Levels of a potential that changes its power in two dimensions, bounded by its classical partition function

In the continuum in two dimensions, H = −∇² + V(r) (ħ = 1, mass ½), with V(r) = 0.5√(1 + r). Bound the lowest level E for |m| = 0, 1, 2, 3, 4, 5 and 9, from integrals of the Boltzmann factor e^(−tV). Errors, in brackets, are relative to the kinetic energy.

Bounds are rounded outwards (lower ones down, upper ones up). Errors come from the printed numbers, unless stated otherwise.

Dividing out r^|m| makes each of these levels a ground state in D = 2 + 2|m| dimensions. There the classical partition function is Z = cJ/t^(D/2), with J = ∫r^(D−1) e^(−tV) dr and c = 2^(1−D)/Γ(D/2). Golden–Thompson gives e^(−tE) ≤ Z for every t (Symanzik's bound). One can instead bound the kinetic energy by the density's entropy (log-Sobolev), and then use Gibbs' variational principle. That raises the bound to E ≥ (D ln(e/2) − ln Z)/t, which is exact for an oscillator. For comparison, Hardy's inequality gives E ≥ min[V + 0.25(D − 2)²/r²]. From above, ψ = e^(−tV/2) has the energy ⟨V⟩ + 0.25t²⟨V′²⟩, where V′ = 0.25/√(1 + r). Integrals are enclosed in interval arithmetic, and errors are measured from the middle of a validated node count's interval.

For m = 0, D = 2, c = 1/2 and 1.0384 < E < 1.0385, with a kinetic energy near 0.149.
- Symanzik, at t = 8.2: J ≈ 0.007533 and ln Z ≈ −7.686, so E ≥ 0.937 (68%).
- Log-Sobolev, at t = 7: J ≈ 0.020727, so tE is at least about 0.6137 + 6.5154, and E ≥ 1.018 (14%). Numerically, Gibbs' step causes 85% of the unrounded error.
- The trial state, at t = 5.9: ⟨V⟩ ≈ 0.96145 and ⟨V′²⟩ ≈ 0.02167122, so E ≤ 1.151 (76%).

The log-Sobolev bound in the other sectors:
|m| | c | t | J | ln Z | lower
1 | 1/8 | 9.4 | 0.011436 | −11.0318 | 1.304 (9.0%)
2 | 1/64 | 11.5 | 0.016161 | −15.6111 | 1.517 (6.9%)
3 | 1/768 | 13 | 0.070865 | −19.5506 | 1.692 (5.7%)
4 | 1/12288 | 15 | 0.19379 | −24.5976 | 1.844 (4.6%)
5 | 1/245760 | 16.5 | 1.3004 | −28.9696 | 1.978 (4.1%)
9 | 1/190253629440 | 22 | 20257 | −46.9658 | 2.413 (2.6%)

The other two lower bounds, the trial state's upper bound, and the true level with its uncertified kinetic energy:
|m| | Hardy | Symanzik | trial state | E between | ⟨T⟩
1 | 1.095 (105%) | 1.182 (65%) | 1.420 (44%) | 1.3236 and 1.3237 | 0.218
2 | 1.366 (63%) | 1.367 (63%) | 1.622 (32%) | 1.5354 and 1.5355 | 0.267
3 | 1.571 (45%) | 1.520 (62%) | 1.789 (26%) | 1.7094 and 1.7095 | 0.306
4 | 1.740 (35%) | 1.652 (61%) | 1.929 (20%) | 1.8595 and 1.8596 | 0.339
5 | 1.887 (29%) | 1.769 (61%) | 2.057 (17%) | 1.9930 and 1.9931 | 0.367
9 | 2.348 (17%) | 2.150 (60%) | 2.476 (11%) | 2.4250 and 2.4251 | 0.459

Hardy beats Symanzik for |m| = 3, 4, 5 and 9, but never beats log-Sobolev here.